Positive kernels for the spin-1 chain with XX couplings 1/r² and a transverse field

Each site n ∈ ℤ has a spin Sₙ of length 1 (ħ = 1), and

H = Σₙ Σᵣ J(r) (SˣₙSˣₙ₊ᵣ + SʸₙSʸₙ₊ᵣ) + Σₙ [−0.5 Sᶻₙ],

with J(r) = 1/r² for every r ≥ 1. Bound the ground-state energy per site, e, with no cut-off on the range.

Bounds are rounded outwards (lower ones down, upper ones up), and each term of a lower bound is rounded down. Gaps and percentages come from the printed numbers.

For a block of ℓ adjacent spins with total spin T, let Q(ℓ) = (Tˣ)² + (Tʸ)² ≥ 0. Summed over positions, it holds each pair at distance r < ℓ with weight 2(ℓ − r), and each [(Sˣₙ)² + (Sʸₙ)²] with weight ℓ. Since J = 1, 1/4, 1/9, 1/16, 1/25, 1/36, … is convex, the numbers a(ℓ) = [J(ℓ − 1) − 2J(ℓ) + J(ℓ + 1)]/2 are positive: a(4) = 47/3600, a(5) = 37/7200, a(6) ≈ 0.00243, a(7) ≈ 0.00129, …. Per site, the sum of a(ℓ)Q(ℓ) over ℓ ≥ 4 is ½G(0) [(Sˣₙ)² + (Sʸₙ)²] + Σᵣ G(r) [SˣₙSˣₙ₊ᵣ + SʸₙSʸₙ₊ᵣ], where G equals J for r ≥ 3 and continues inwards along a straight line, G(2) = 23/144, G(1) = 5/24 and G(0) = 37/144. G is called a positive kernel because this operator is nonnegative.

Taking that operator out of H leaves J − G = 19/24 at r = 1 and 13/144 at r = 2, the short-range terms, and the self-energy −(37/288) [(Sˣₙ)² + (Sʸₙ)²]. This is the sum of the translates of

K = (19/48) (Sˣ₁Sˣ₂ + Sʸ₁Sʸ₂ + Sˣ₂Sˣ₃ + Sʸ₂Sʸ₃) + (13/144) (Sˣ₁Sˣ₃ + Sʸ₁Sʸ₃) − (1/6) (Sᶻ₁ + Sᶻ₂ + Sᶻ₃) − (37/864) [(Sˣ₁)² + (Sʸ₁)² + (Sˣ₂)² + (Sʸ₂)² + (Sˣ₃)² + (Sʸ₃)²],

and so at least K's lowest level per site. The lowest sectors of K begin at −0.829 for total Sᶻ = −1 (6 states), −1.069 for 0 (7), −1.16232 for 1 (6) and −1.021 for 2 (3). So e ≥ −1.1624.

A matrix-product state of bond dimension 24, with blocks of over 49 spins bounded piecewise by Cauchy–Schwarz, gives e ≤ −1.007. It has ⟨Q(4)⟩ = 1.58, ⟨Q(5)⟩ = 2.53, ⟨Q(6)⟩ = 2.21, ⟨Q(7)⟩ = 3.10 and ⟨Q(12)⟩ = 4.06. Its Σ a(ℓ)⟨Q(ℓ)⟩ over 4 ≤ ℓ ≤ 49 is 0.0524, which is 34% of the gap from −1.007 down to −1.1624.

Using only blocks with ℓ ≥ 6 gives G(0), …, G(4) ≈ 0.1011, 0.0889, 0.0767, 0.0644, 0.0522, so J − G ≈ 0.9111, 0.1733, 0.0467, 0.0103. Sharing each remaining term unevenly among its copies on five spins gives

K = 0.2 (Sˣ₁Sˣ₂ + Sʸ₁Sʸ₂) + 0.25555 (Sˣ₂Sˣ₃ + Sʸ₂Sʸ₃) + 0.25555 (Sˣ₃Sˣ₄ + Sʸ₃Sʸ₄) + 0.2 (Sˣ₄Sˣ₅ + Sʸ₄Sʸ₅) + 0.1 (Sˣ₁Sˣ₃ + Sʸ₁Sʸ₃) − 0.0267 (Sˣ₂Sˣ₄ + Sʸ₂Sʸ₄) + 0.1 (Sˣ₃Sˣ₅ + Sʸ₃Sʸ₅) + 0.02335 (Sˣ₁Sˣ₄ + Sʸ₁Sʸ₄) + 0.02335 (Sˣ₂Sˣ₅ + Sʸ₂Sʸ₅) + 0.0103 (Sˣ₁Sˣ₅ + Sʸ₁Sʸ₅) − 0.02 Sᶻ₁ − 0.2 Sᶻ₂ − 0.06 Sᶻ₃ − 0.2 Sᶻ₄ − 0.02 Sᶻ₅ + 0.04 [(Sˣ₁)² + (Sʸ₁)²] − 0.1 [(Sˣ₂)² + (Sʸ₂)²] + 0.0694 [(Sˣ₃)² + (Sʸ₃)²] − 0.1 [(Sˣ₄)² + (Sʸ₄)²] + 0.04 [(Sˣ₅)² + (Sʸ₅)²].

The lowest sectors of K begin at −1.017 for total Sᶻ = −1, −1.041 for 0, −1.05162 for 1 and −1.044 for 2. So e ≥ −1.0517 − 0.0003 (rounding of the couplings) = −1.052.

Below, couplings that fit in a cluster are bounded by minimizing over density matrices with equal left and right marginals. The longer ones are each set to their least value, about −1.414 J(r), or absorbed in a kernel that equals J at those distances. It is the straight line, or an optimized one that may hold any squares of weighted sums of 25 adjacent spins. A gap is the distance to −1.007 as a fraction of |e| ≈ 1.007.

spins | ΣJ beyond the cluster | bond by bond | gap | straight line | gap | optimized | gap | its time
3 | 0.39 | −1.542 | 53% | −1.116 | 11% | −1.094 | 8.6% | 0.1 s
4 | 0.28 | −1.496 | 49% | −1.079 | 7.1% | −1.068 | 6.1% | 0.2 s
5 | 0.22 | −1.317 | 31% | −1.049 | 4.2% | −1.041 | 3.4% | 0.6 s

Altogether −1.041 ≤ e ≤ −1.007. The lower bound comes from the table's optimized entry for five spins, by a separate certificate that is not printed. On five spins the optimized kernel leaves a gap of 0.034, 9.1 times smaller than the 0.310 from bounding far bonds one by one. The kernels there, and the uncertified means of SˣₙSˣₙ₊ᵣ + SʸₙSʸₙ₊ᵣ, are:

r | J | straight-line G | optimized G | mean with the optimized G | in the trial state
0 | – | 0.101 | 0.066 | – | –
1 | 1.0 | 0.089 | 0.049 | −1.089 | −1.044
2 | 0.25 | 0.077 | 0.039 | 0.917 | 0.830
3 | 0.11 | 0.064 | 0.035 | −0.911 | −0.737
4 | 0.063 | 0.052 | 0.035 | 1.063 | 0.678